Four neutrons in the 0g9/2 shell with an attraction in J = 6 pairs alone: bounds on the lowest I = 4 level

Four neutrons occupy one j = 9/2 orbit, a finite basis of 10 states. In MeV,
H = −n₆,
where n_J counts the pairs of angular momentum J = 0, 2, …, 8. The lowest level thus has as many J = 6 pairs as its quantum numbers permit. Bound E, the lowest of the three levels with total spin I = 4.

Bounds are rounded outwards (lower ones down, upper ones up). Gaps and percentages come from the printed numbers.

⟨H⟩ depends only on the mean n_J ≥ 0, so minimizing it under any conditions that every state obeys bounds E from below. There are 4·3/2 = 6 pairs, so E ≥ 6·(−1) = −6. Written as a sum over pairs, I² fixes X = 6 n₂ + 20 n₄ + 42 n₆ + 72 n₈ at I(I + 1) + 4·2·j(j + 1) = 20 + 198 = 218. These sum rules give −5.20, at n₀ = 17/21 and n₆ = 109/21.

The square of the rank-k multipole operator (k = 2, …, 9) can't be negative. Recoupled into pairs, it is G_k = 4 + 2 Σ R_k(J) n_J ≥ 0, with R_k(J) = −10{9/2 9/2 J; 9/2 9/2 k} (a 6j symbol). With v particles unpaired (the seniority), the quasi-spin Casimir gives n₀ = (4 − v)(8 − v)/20. The levels divide into 1 with v = 2 and 2 with v = 4, so n₀ ≤ 3/5.

Of these 9 inequalities the minimum violates two. Each step imposes the violated one that raises the bound most.
1. Imposing n₀ ≤ 3/5 gives E ≥ −5.16, at n₀ = 3/5, n₂ = 11/45 and n₆ = 232/45. In its place, G₇ (which was −0.61) would give −5.16.
Now all 9 hold. The linear program's multipliers give a certificate, in which no term after the first is negative in this sector. Using Σ n_J = 6,
H = −232/45 + (7/18) n₄ + (11/6) n₈ + (1/6) (3/5 − n₀) − (1/36) (X − 218) ≥ −232/45.
Leaving out one group at a time, the linear program falls by just 0.004 (before rounding) without seniority, and can spare the even-rank G_k or the odd-rank G_k.

Trial states in this sector bound E from above. The one of seniority 2, with n_J ≈ 0.60, 0.68, 1.04, 2.40, 1.28, gives E ≤ −2.39. One of greatest G₂, with n_J ≈ 0, 2.06, 1.00, 0.87, 2.07, gives E ≤ −0.86. The best I = 4 vector in 13 determinants (6 ms), with n_J ≈ 0.29, 0.75, 0.72, 3.53, 0.70, gives E ≤ −3.53. The best vector's excess of 1.63 MeV over −5.16 comes from the certificate's terms (multiplier times value in the unrounded state), led by (11/6)·0.704 for n₈ (79%), (7/18)·0.717 for n₄ (17%) and (1/6)·0.308 for (3/5 − n₀) (3%). The other 1% is rounding.

For O of the form a†a†a† (T1) or a†a†a (T2), the three-body terms of O†O + OO† ≥ 0 cancel, which leaves 22 matrix conditions on the n_J, of size ≤ 5. Step 1 violates ten, above all T2 at rank 7/2. That one implies 101 n₀ + 245 n₂ + 118 n₄ − 59 n₆ + 23 n₈ ≥ 0, where step 1 has −184, and this cut alone gives −4.41. With all 22, a minimum (uncertified) has n_J ≈ 0.42, 0.48, 0.59, 4.04, 0.46.
conditions | E ≥ | gap | time
sum rules | −5.20 | 93% | <1 ms
linear program | −5.16 | 91% | <1 ms
+ T1 | −4.84 | 73% | 20 ms
+ T2 | −4.05 | 29% | 50 ms
Gaps to the upper bound are shares of the 1.80 MeV of binding below −1.73, the mean energy of all states. So −4.05 ≤ E ≤ −3.53 MeV, with the lower bound from the T2 row, whose own certificate isn't printed.

Adding ⟨H⟩ ≤ −3.53 and extremizing each n_J encloses its mean in the true lowest state.
J | linear program | + T1, T2
0 | 0.00 to 0.60 | 0.00 to 0.60
2 | 0.00 to 1.38 | 0.29 to 0.93
4 | 0.00 to 2.08 | 0.19 to 1.62
6 | 3.53 to 5.16 | 3.53 to 4.05
8 | 0.00 to 0.89 | 0.41 to 0.85
An average state has n₆ = 26/15, so the lowest one has at least 2.0 times as many J = 6 pairs.